Levels of a sum of two powers in two dimensions, bounded by its classical partition function

In the continuum in two dimensions, H = −∇² + V(r) (ħ = 1, mass ½), with V(r) = r⁴ + 0.2√r. Bound the lowest level E for |m| = 0, 1, 2, 4, 7, 9 and 10, from integrals of the Boltzmann factor e^(−tV). Errors, in brackets, are relative to the kinetic energy.

Bounds are rounded outwards (lower ones down, upper ones up). Errors come from the printed numbers, unless stated otherwise.

Dividing out r^|m| makes each of these levels a ground state in D = 2 + 2|m| dimensions. There the classical partition function is Z = cJ/t^(D/2), with J = ∫r^(D−1) e^(−tV) dr and c = 2^(1−D)/Γ(D/2). Golden–Thompson gives e^(−tE) ≤ Z for every t (Symanzik's bound). One can instead bound the kinetic energy by the density's entropy (log-Sobolev), and then use Gibbs' variational principle. That raises the bound to E ≥ (D ln(e/2) − ln Z)/t, which is exact for an oscillator. For comparison, Hardy's inequality gives E ≥ min[V + 0.25(D − 2)²/r²]. From above, ψ = e^(−tV/2) has the energy ⟨V⟩ + 0.25t²⟨V′²⟩, where V′ = 0.1/√r + 4r³. Integrals are enclosed in interval arithmetic, and errors are measured from the middle of a validated node count's interval.

For m = 0, D = 2, c = 1/2 and 2.5089 < E < 2.5090, with a kinetic energy near 1.58.
- Symanzik, at t = 0.98: J ≈ 0.3821 and ln Z ≈ −1.635, so E ≥ 1.66 (54%).
- Log-Sobolev, at t = 0.65: J ≈ 0.49202, so tE is at least about 0.6137 + 0.9716, and E ≥ 2.438 (4.5%). Numerically, Gibbs' step causes 71% of the unrounded error.
- The trial state, at t = 0.59: ⟨V⟩ ≈ 0.998 and ⟨V′²⟩ ≈ 19.895, so E ≤ 2.73 (14%).

The log-Sobolev bound in the other sectors:
|m| | c | t | J | ln Z | lower
1 | 1/8 | 0.57 | 0.3909 | −1.895 | 5.47 (3.4%)
2 | 1/64 | 0.51 | 0.5438 | −2.748 | 8.99 (2.6%)
4 | 1/12288 | 0.44 | 2.326 | −4.467 | 17.12 (1.7%)
7 | 1/165150720 | 0.39 | 58.50 | −7.320 | 31.35 (1.2%)
9 | 1/190253629440 | 0.36 | 898.8 | −8.954 | 41.91 (0.96%)
10 | 1/7610145177600 | 0.35 | 3819 | −9.865 | 47.47 (0.85%)

The other two lower bounds, the trial state's upper bound, and the true level with its uncertified kinetic energy:
|m| | Hardy | Symanzik | trial state | E between | ⟨T⟩
1 | 2.07 (98%) | 3.69 (53%) | 5.95 (9.9%) | 5.591 and 5.592 | 3.61
2 | 4.97 (70%) | 6.03 (52%) | 9.59 (7.5%) | 9.144 and 9.145 | 5.97
4 | 12.2 (45%) | 11.4 (52%) | 17.89 (5.0%) | 17.317 and 17.318 | 11.4
7 | 25.5 (29%) | 20.9 (51%) | 32.30 (3.4%) | 31.596 and 31.597 | 20.9
9 | 35.6 (23%) | 27.9 (51%) | 42.95 (2.8%) | 42.177 and 42.178 | 28.0
10 | 40.9 (22%) | 31.6 (51%) | 48.54 (2.5%) | 47.740 and 47.741 | 31.7

Hardy beats Symanzik for |m| = 4, 7, 9 and 10, but never beats log-Sobolev here.